Anisotropic chiral two-photon Rabi model with a Stark term: lowest level of a sector

A doublet (σz = ±1, σ₊ = σ₋† = |↑⟩⟨↓|) couples to untruncated oscillators a and b. In units of a's quantum,
H = a†a + b†b + σz + 0.25σz a†a + 0.1(a²σ₊ + a†²σ₋) + 0.6(b†²σ₊ + b²σ₋).
Enclose the lowest energy E among the states that H connects to |0,0,↓⟩ (no quanta in a, none in b).

Bounds are rounded outwards (lower ones down, upper ones up). Gaps, misses and percentage errors come from the printed numbers.

a²σ₊ annihilates |0,0,↓⟩, and b†²σ₊ and a†²σ₋ alternately generate |0,0,↓⟩, |0,2,↑⟩, |2,2,↓⟩, |2,4,↑⟩, |4,4,↓⟩, …. In this chain d(n) = ⟨n|H|n⟩ and β(n) = ⟨n−1|H|n⟩², counting sites from 0.
|2j,2j,↓⟩: d(2j) = 2j + 2j − 1 − 0.25(2j) = 3.5j − 1, β(2j) = 0.01(2j)(2j−1).
|2j,2j+2,↑⟩: d(2j+1) = 2j + (2j+2) + 1 + 0.25(2j) = 4.5j + 3, β(2j+1) = 0.36(2j+2)(2j+1).
Thus d = −1, 3, 2.5, 7.5, 6, 12, 9.5, 16.5, … and β = 0, 0.72, 0.02, 4.32, 0.12, 10.8, 0.3, 20.16, ….

For any weight q > 0, a link can lower the energy by at most qψ(n)² + (β/q)ψ(n−1)², by a completed square. So H ≥ diag R, with R(n) = d(n) − q(n) − β(n+1)/q(n+1) and q(0) = 0. The weights q(2j) = 2j and q(2j+1) = 2(2j+2) give
R(2j) = 3.5j − 1 − 2j − 0.18(2j+1) = 1.14j − 1.18,
R(2j+1) = 4.5j + 3 − 2(2j+2) − 0.01(2j+1) = 0.48j − 1.01.
So R = −1.18, −1.01, −0.04, −0.53, 1.1, … and E ≥ R(0) = −1.18.

Now keep sites 0 to 3 exact. For the tail, q(2j) = 1.25(2j) and q(2j+1) = 2(2j+2) give
R(2j) = 3.5j − 1 − 1.25(2j) − 0.18(2j+1) = 0.64j − 1.18,
R(2j+1) = 4.5j + 3 − 2(2j+2) − 0.008(2j+1) = 0.484j − 1.008.
Beyond site 3, R(n) ≥ R(5) = −0.04 ≥ x = −1.173, so there the pivots of H − x, eliminated inwards by p(n) = d(n) − x − β(n+1)/p(n+1), are at least q(n). From q(4) = 5, rounding down:
p(3): 8.673 − 0.12/5 → 8.649
p(2): 3.673 − 4.32/8.649 → 3.1735
p(1): 4.173 − 0.02/3.1735 → 4.1666
p(0): 0.173 − 0.72/4.1666 → 0.0001
All are positive, so E ≥ −1.173. The state ψ = (200, −41, 2) has Σψ² = 41685 and Σdψ² = −40000 + 5043 + 10 = −34947, and the links subtract 2(8200√0.72 + 82√0.02) ≥ 13939, so ⟨H⟩ ≤ (−34947 − 13939)/41685 ≤ −1.1727.

The coupling lowers the level by S = d(0) − E ≈ 0.173. Each row is a separate certificate, whose pivots keep more digits than the worked ones.
last site kept | lower (pivots) | upper (chain cut there) | gap/S | time
1 | −1.17288 | −1.17255 | 0.0019 | 4 ms
2 | −1.172810 | −1.172772 | 2.2e-4 | 3 ms
3 | −1.17280674 | −1.17280662 | 6.9e-7 | 3 ms
4 | −1.172806717 | −1.172806705 | 6.9e-8 | 4 ms

The bound −1.18 misses by 4.2% of S, of which 95.4% is ⟨R⟩ − R(0) and 4.6% the dropped squares. Uncertified, ⟨a†a⟩ ≈ 1.67e-4, ⟨b†b⟩ ≈ 0.0798 and ⟨σz⟩ ≈ −0.920.

Second-order perturbation theory about site 0 gives −1 − 0.72/4 ≈ −1.180000, which is too low by 4.2% of S. Fourth order adds (0.72/4²)(0.72/4 − 0.02/3.5) ≈ 0.007843, and the sum, −1.172157, is too high by 0.38% of S.

With the couplings scaled by λ, new round weights, and the miss and S taken from each row's upper bound:
λ | bound from the least R | E | its miss/S
0.25 | −1.0112500 | [−1.0112196, −1.0112195] | 0.27%
0.5 | −1.045000 | [−1.044521, −1.044520] | 1.1%
1.5 | −1.4050 | [−1.3720, −1.3719] | 8.9%
2 | −1.7200 | [−1.6273, −1.6272] | 15%